Two-electron density-matrix bounds for 1,2,4-trioxolane (C₂H₄O₃), (8e, 8o)

The model geometry is C2, with these bond lengths in Å: C1–O1, C2–O1 1.41; C1–O3, C2–O2 1.40; O2–O3 1.42; C1–H1, C2–H4 1.09; C1–H2, C2–H3 1.10. Angles: C2–O1–C1 105°, O3–C1–O1 106°, H1–C1–O1 111°, H2–C1–O1 109°. Dihedrals: H1–C1–O1–C2 −130°, H2–C1–O1–C2 107°, C2–O1–C1–O3 about −14°. H is the Coulomb Hamiltonian of 8 electrons in the 8 natural orbitals of a ¹A CASSCF/cc-pVDZ solution, with 16 inner orbitals (9 a, 7 b) kept full. This finite model is defined by its integrals in double precision, and its lower bounds say nothing about the continuum.

Orbitals (C2 labels; main atomic weights):
1 (a): σ(C–O); O2/O3 2p 37%, C 2p 27%, O1 2p 21%
2 (b): σ(C2–O2, C1–O3); O2/O3 2p 49%, C 2p 25%
3 (a): σ(C–O); O1 2p 40%, O2/O3 2p 29%, C 2p 23%
4 (b): σ(C1–O1, C2–O1); O1 2p 50%, C 2p 35%
5 (a): σ*(C–O); C 2p 31%, C 2s 23%, O1 2p 15%
6 (b): σ*(C–O); C 2s 30%, C 2p 28%, O1 2p 21%
7 (b): σ*(C–O); C 2p 58%, O1 2p 15%
8 (a): σ*(C–O); C 2p 54%, O2/O3 2p 13%, non-valence 17%

The determinant Φ with occupations |22220000⟩ lies at −302.5432 hartree. E is H's lowest singlet eigenvalue, in millihartree (mEh) from there, and −E will be called the correlation energy. How closely does each positivity condition bound E, and what does it forbid?

Energy bounds are rounded outwards (lower ones down, upper ones up). The gaps and percentages that follow come from the printed numbers, and are rounded down where marked ≥.

⟨H⟩ is linear in the one- and two-electron density matrices (the moments), so its minimum under conditions that every state obeys is a lower bound, here certified in interval arithmetic. The minimizing moments are called the optimum. With annihilators a, occupations n = a†a and their total N, ⟨B†B⟩ ≥ 0 for any linear combination B of monomials aa (D), a†a† (Q) or a†a (G). For aaa (T1) or a†aa (T2), the three-electron terms cancel in ⟨B†B + BB†⟩ ≥ 0. The moments are spin-invariant, and obey the sum rules ⟨X(N − 8)⟩ = ⟨XS_z⟩ = 0 for X = 1 or a†a. So the 8 electrons form 10 singlet and 18 triplet pairs, as do the 8 holes. The 580 distinct moments fill blocks of these sizes.
operators | A | B
D, Q, spin 0 | 20 | 16
D, Q, spin 1 | 12 | 16
G, spin 0 | 32 | 32
G, spin 1 | 32 | 32
T1, spin 1/2 | 84 | 84
T1, spin 3/2 | 28 | 28
T2, spin 1/2 | 256 | 256
T2, spin 3/2 | 112 | 112

H couples Φ by V = 141 mEh to a function with occupations |22111100⟩ that lies Δ = 2255 above it, so those two alone reach about Δ/2 − √(V² + Δ²/4) = −8.8. Full CI (900 ¹A functions) gives a state Ψ with the leading weights |22220000⟩ 0.956, |22111100⟩ 0.0035, |11221100⟩ 0.0030, |12121001⟩ 0.0028, |22110011⟩ 0.0023, |21121010⟩ 0.0022 and occupations 1.982, 1.977, 1.976, 1.975, 0.027, 0.025, 0.021, 0.018. Ψ proves E ≤ −99.9059 and is numerically exact, so a lower bound's gap to that is its own slack. Among cheaper upper bounds, CISD (81 functions) gives −96.6, CISDT (289 functions) gives −96.9 and CISDTQ (611 functions) gives −99.867.

In the ladder, Pauli caps each spin orbital at one electron. An eigenvalue is the least value of a condition's mean square over B with coefficients of norm 1, and the last column has those below −10⁻⁵ of the next two conditions, at each optimum.
conditions | E ≥ | gap | gap over −E | seconds | eigenvalues
D | −4303 | 4203.0941 | 4207% | 0.2 | Q −2.5, G −11
D+Pauli | −4081 | 3981.0941 | 3985% | 0.2 | Q −1.0, G −6.0
DQ | −490 | 390.0941 | 390% | 0.2 | G −3.0, T1 −0.50
DG | −107.65 | 7.7441 | 7.8% | 0.3 | Q −0.019, T1 −0.018
DQG | −105.94 | 6.0341 | 6.0% | 0.4 | T1 −0.0048, T2 −0.011
DQG+T1 | −101.625 | 1.7191 | 1.7% | 0.8 | T2 −0.0037
DQG+T2 | −100.0863 | 0.1804 | 0.18% | 6.2 | –
DQG+T1+T2 | −100.0848 | 0.1789 | 0.18% | 7.3 | –

D alone lets orbital 3 [σ(C–O)] hold 3.32 electrons, and Pauli closes 5.3% of the D gap.

The D+Pauli optimum violates Q, for example on orbitals 2 [σ(C2–O2, C1–O3)] and 3 [σ(C–O)]. For B = a†₂↑a†₃↑, B†B = (1−n₂↑)(1−n₃↑) = 1 − n₂↑ − n₃↑ + n₂↑n₃↑ has the rounded mean 0.000 in Ψ, but −0.928 in that optimum. In all, Q closes 90% of the D+Pauli gap. Imposing this inequality alone gives E ≥ −4029, or 1.4% of the gain from Q. All of Q on these 2 orbitals gives E ≥ −3941, or 3.9% of that gain.

The DQ optimum violates G, for example on orbitals 1 [σ(C–O)] and 8 [σ*(C–O)]. For B = a†₁↑a₈↑, B†B = (1−n₁↑)n₈↑ = n₈↑ − n₁↑n₈↑ has the mean 0.002 in Ψ, but −0.816 in that optimum. In all, G closes 98% of the DQ gap. Imposing this inequality alone gives E ≥ −487, or 0.8% of the gain from G. All of G on these 2 orbitals gives E ≥ −485, or 1.3% of that gain.

The DG optimum violates Q, for example on orbitals 1, 3 [σ(C–O)] and 5 [σ*(C–O)]. Take B₁ = a†₅↑a†₅↓, B₂ = a†₃↑a†₃↓ and B₃ = a†₁↑a†₁↓.
rounded mean of | Ψ | DG
B₁†B₁ = (1−n₅↑)(1−n₅↓) = 1 − n₅↑ − n₅↓ + n₅↑n₅↓ | 0.9782 | 0.9824
B₂†B₂ = (1−n₃↑)(1−n₃↓) = 1 − n₃↑ − n₃↓ + n₃↑n₃↓ | 0.0042 | 0.0039
B₃†B₃ = (1−n₁↑)(1−n₁↓) = 1 − n₁↑ − n₁↓ + n₁↑n₁↓ | 0.0023 | 0.0015
B₁†B₂ = a₅↓a₅↑a†₃↑a†₃↓ = a†₃↑a†₃↓a₅↓a₅↑ | −0.0462 | −0.0560
B₁†B₃ = a₅↓a₅↑a†₁↑a†₁↓ = a†₁↑a†₁↓a₅↓a₅↑ | −0.0317 | −0.0390
B₂†B₃ = a₃↓a₃↑a†₁↑a†₁↓ = a†₁↑a†₁↓a₃↓a₃↑ | 0.0026 | 0.0000
For B = B₁ + 7B₂ + 8B₃, the last column gives ⟨B†B⟩ = 0.9824 + 49×0.0039 + 64×0.0015 − 14×0.0560 − 16×0.0390 + 112×0.0000 = −0.1385, against 0.4684 in Ψ. In all, Q closes 22% of the DG gap. Imposing this 3×3 block alone gains next to nothing. All of Q on these 3 orbitals gains next to nothing.

The DQG optimum violates T1, for example on orbitals 4 [σ(C1–O1, C2–O1)] and 6, 7, 8 [σ*(C–O)]. Take B₁ = a₈↑a₇↑a₄↑ and B₂ = a₈↑a₆↑a₄↑ (braces are anticommutators).
rounded mean of | Ψ | DQG
{B₁†, B₁} = n₄↑n₇↑n₈↑ + (1−n₄↑)(1−n₇↑)(1−n₈↑) = 1 − n₄↑ − n₇↑ − n₈↑ + n₄↑n₇↑ + n₄↑n₈↑ + n₇↑n₈↑ | 0.0062 | 0.0031
{B₂†, B₂} = n₄↑n₆↑n₈↑ + (1−n₄↑)(1−n₆↑)(1−n₈↑) | 0.0049 | 0.0001
{B₁†, B₂} = [n₄↑n₈↑ − (1−n₄↑)(1−n₈↑)]a†₇↑a₆↑ = −(1 − n₄↑ − n₈↑)a†₇↑a₆↑ | −0.0035 | −0.0026
In the last column the cross term's size exceeds the Cauchy–Schwarz limit √(0.0031×0.0001) = 0.0006. For B = B₁ + B₂, ⟨B†B + BB†⟩ = 0.0031 + 0.0001 − 2×0.0026 = −0.0020, against 0.0041 in Ψ. In all, T1 closes 72% of the DQG gap. Imposing this 2×2 block alone gives E ≥ −105.91, or 0.7% of the gain from T1. All of T1 on these 4 orbitals gives E ≥ −105.88, or 1.4% of that gain.

The DQG optimum violates T2, for example on orbitals 4 [σ(C1–O1, C2–O1)] and 5 [σ*(C–O)]. Take B₁ = n₄↑a₅↑, B₂ = n₄↓a₅↑ and B₃ = a†₄↓a₅↓a₄↑.
rounded mean of | Ψ | DQG
{B₁†, B₁} = n₄↑n₅↑ + n₄↑(1−n₅↑) = n₄↑ | 0.9874 | 0.9870
{B₂†, B₂} = n₄↓n₅↑ + n₄↓(1−n₅↑) | 0.9874 | 0.9870
{B₃†, B₃} = n₄↑(1−n₄↓)n₅↓ + (1−n₄↑)n₄↓(1−n₅↓) | 0.0059 | 0.0000
{B₁†, B₂} = n₄↑n₄↓n₅↑ + n₄↑n₄↓(1−n₅↑) = n₄↑n₄↓ | 0.9803 | 0.9855
{B₁†, B₃} = −a†₄↓a₅↓a₄↑a†₄↑a†₅↑a₄↑ = a†₄↓a†₅↑a₅↓a₄↑ | 0.0012 | 0.0014
{B₂†, B₃} = −a†₄↓a†₅↑a₄↓a†₄↓a₅↓a₄↑ = −a†₄↓a†₅↑a₅↓a₄↑ | −0.0012 | −0.0014
For B = B₁ − B₂ − 2B₃, the last column gives ⟨B†B + BB†⟩ = 0.9870 + 0.9870 + 4×0.0000 − 2×0.9855 − 4×0.0014 − 4×0.0014 = −0.0082, against 0.0282 in Ψ. In all, T2 closes 97% of the DQG gap. Imposing this 3×3 block alone gains next to nothing. All of T2 on these 2 orbitals gains next to nothing.

T2 closes 90% of the DQG+T1 gap. Its eigenvalue −0.0037 at that optimum belongs to B = 0.23 a†₆↑a₅↑a₂↑ − 0.20 a†₁↓a₂↓a₂↑ + 0.19 a†₅↑a₆↑a₂↑ + 0.19 a†₆↓a₅↓a₂↑ + 0.19 a†₅↓a₆↓a₂↑ + …

The optima's moments, here and above, are uncertified. In this selection, n with no arrow counts both spins, and S is an orbital's spin.
rounded mean of | Ψ | DQG+T1+T2 | DQG+T1 | DQG | DQ
n₁ | 1.982 | 1.982 | 1.981 | 1.979 | 1.000
n₂ | 1.977 | 1.977 | 1.977 | 1.975 | 1.000
n₃ | 1.976 | 1.976 | 1.975 | 1.975 | 1.000
n₄ | 1.975 | 1.975 | 1.974 | 1.974 | 1.000
n₅ | 0.027 | 0.027 | 0.027 | 0.025 | 1.000
n₆ | 0.025 | 0.025 | 0.026 | 0.027 | 1.000
n₇ | 0.021 | 0.021 | 0.021 | 0.023 | 1.000
n₈ | 0.018 | 0.018 | 0.019 | 0.022 | 1.000
a†₅↑a†₅↓a₃↓a₃↑ | −0.046 | −0.046 | −0.048 | −0.055 | −0.353
a†₆↑a†₆↓a₄↓a₄↑ | −0.044 | −0.044 | −0.044 | −0.042 | −0.236
a†₆↑a†₆↓a₂↓a₂↑ | −0.035 | −0.035 | −0.038 | −0.043 | 0.210
S₅·S₆ | −0.004 | −0.004 | −0.003 | −0.003 | −0.007
S₁·S₂ | −0.004 | −0.004 | −0.004 | −0.004 | 0.000

So −100.0848 ≤ E ≤ −99.9059. CISD provably holds at least 96.6/105.94 ≥ 91.1% of the correlation energy by DQG, and 96.6/100.0848 ≥ 96.5% by DQG+T1+T2.